Temple's bound for H₈⁷⁺ as a twisted square prism

Nuclei 1–4 (charge 1) are at height z = 0.8, 1.4 from the z axis, at azimuths 45/4°, 405/4°, 765/4° and 1125/4°; nuclei 5–8 (charge 1) are at height z = −0.8, 1.4 from the z axis, at azimuths −45/4°, 315/4°, 675/4° and 1035/4°. They are held fixed. An electron in ℝ³, at distances r₁, …, r₈ from them, has H = −½Δ − 1/r₁ − … − 1/r₈ in atomic units. We enclose its ground energy E from a trial function's mean ⟨H⟩ and variance σ².

Bounds are rounded outwards (lower ones down, upper ones up), and gaps come from the printed numbers. Each basis's ⟨H⟩ and Eckart's numerator are rounded up, and ρ and Eckart's denominator down.

The point group D₄ makes all 8 sites equivalent. The distances, which the sums use unrounded, are
site | to 1 | to 2 | to 3 | to 4 | to 5 | to 6 | to 7 | to 8 | others' charge/distance, summed | ⟨H⟩ in its 1s orbital
1 | 0 | 1.98 | 2.8 | 1.98 | 1.69 | 2.23 | 3.18 | 2.82 | 3.08 | −3.44

The ground state has no node, so the group leaves it unchanged, and all trial functions below are invariant too. If ρ is at most the next level of that symmetry, then ⟨(H−E)(H−ρ)⟩ ≥ 0, so E ≥ ⟨H⟩ − σ²/(ρ − ⟨H⟩) once ⟨H⟩ < ρ. Birman–Schwinger with N Sturmian shells on each of the 8 sites and a bounded tail certifies these floors under the first three such levels:
N | lowest | second | third | time
2 | −5.71 | −4.42 | −4.18 | 20 ms
4 | −4.29 | −2.69 | −2.47 | 20 ms
6 | −4.24 | −2.59 | −2.39 | 30 ms
8 | −4.24 | −2.58 | −2.38 | 0.1 s
12 | −4.23 | −2.57 | −2.38 | 1.8 s
16 | −4.227 | −2.569 | −2.376 | 12 s
So take ρ = −2.57.

As a first trial function u, add up
10e^(−0.6rᵢ²) + 5e^(−4rᵢ²) for i = 1–8.
With T = −½Δ and V = T − H, normalized u has ⟨T⟩ = 0.47, ⟨V⟩ = 4.54, ‖Tu‖² = 0.791, 2⟨Tu,Vu⟩ = 5.618 and ⟨V²⟩ = 21.932. So ⟨H⟩ is in [−4.07, −4.06] and σ² = ‖Hu‖² − ⟨H⟩² ≈ 0.791 − 5.618 + 21.932 − 16.514, from unrounded integrals, is at most 0.592, which gives E ≥ −4.07 − 0.592/1.49 ≥ −4.47.

Now give each site Gaussians with exponents 0.03×2.5ʲ, j = 0–31 for s, 1–10 for p, 1–6 for d and 2–4 for f, and keep their combinations of that symmetry; the interval integrals take 16 s. Temple uses the Ritz vector, and Lehmann's bound is Temple's maximized over the basis, which grows in j or in angular momentum, whichever gives the smaller σ². The split is the percentage of σ² within 0.1 of a site, from 0.1 to 1, and beyond 1 (uncertified).
basis | size | ⟨H⟩ | σ² ≤ | split | Temple | Lehmann | its gap/(−E)
s, j≤3 | 4 | −4.046 | 0.817 | 24/47/29 | −4.60 | −4.53 | 11%
sp, j≤3 | 13 | −4.171 | 0.494 | 34/52/14 | −4.48 | −4.46 | 6.8%
sp, j≤6 | 25 | −4.211 | 0.281 | 72/16/12 | −4.39 | −4.37 | 3.8%
sp, j≤10 | 41 | −4.2132 | 0.0912 | 50/14/36 | −4.269 | −4.258 | 1.1%
spd, j≤10 | 71 | −4.2253 | 0.0452 | 97/1/2 | −4.253 | −4.246 | 0.49%
spd, j≤15 | 76 | −4.22532 | 0.00563 | 81/5/14 | −4.2288 | −4.2286 | 0.078%
spd, j≤20 | 81 | −4.225322 | 0.00158 | 32/17/51 | −4.22628 | −4.22590 | 0.014%
spdf, j≤20 | 102 | −4.225464 | 0.000497 | 94/3/3 | −4.22577 | −4.22576 | 0.0070%
spdf, j≤25 | 107 | −4.2254642 | 7.90×10⁻⁵ | 63/16/21 | −4.225512 | −4.225509 | 0.0011%
spdf, j≤31 | 113 | −4.2254642 | 3.53×10⁻⁵ | 16/37/47 | −4.225486 | −4.225482 | 0.00042%
In the last row Temple's bound is 3.53×10⁻⁵/1.66 ≈ 2.1×10⁻⁵ under ⟨H⟩, and beats the Sturmian floor −4.227.

Raising the top exponent from 286 to 27940 divides σ² by 8.0 and lifts Temple's bound by 0.024, while the unrounded ⟨H⟩ moves by 6×10⁻⁶. In the row spd, j≤20, Lehmann's vector cuts Temple's error, measured from −4.2254642, 1.9-fold although only 98% of it is the wanted state; 2% is the last row's second Ritz state, at −2.57.

Leaving out some of the 113 functions moves the two unrounded bounds as follows:
left out | ⟨H⟩ rises by | Lehmann falls by
j>10 | 5.8×10⁻⁶ | 0.0076
exponents up to 0.075 | 1.1×10⁻⁶ | 2.4×10⁻⁶
p | 0.0020 | 0.0037
d | 0.0048 | 0.00057
f | 0.00014 | 0.00010

The second level's floor from N = 2, −4.42, is under E itself and can't serve as ρ. With ρ = −2.69 from N = 4, Temple's last gap would be 2.3×10⁻⁵ in place of 2.1×10⁻⁵. Ignoring symmetry, ρ couldn't exceed the first excited level, about −3.575 (uncertified), which would widen the gap at least 2.5-fold. Lehmann's method with two levels under ρ = −2.38 gives E ≥ −4.225481. Its floor for the second level of this symmetry is no better than the Sturmian one, which, with the second Ritz value, puts that level in [−2.56900, −2.56843], which is [1.65646, 1.65706] above E. By Eckart's inequality, at most (⟨H⟩ − E)/(ρ − E) ≤ 1.7×10⁻⁵/1.65 ≤ 1.1×10⁻⁵ of the last Ritz vector's squared norm lies outside the true state. Altogether −4.225481 ≤ E ≤ −4.2254642.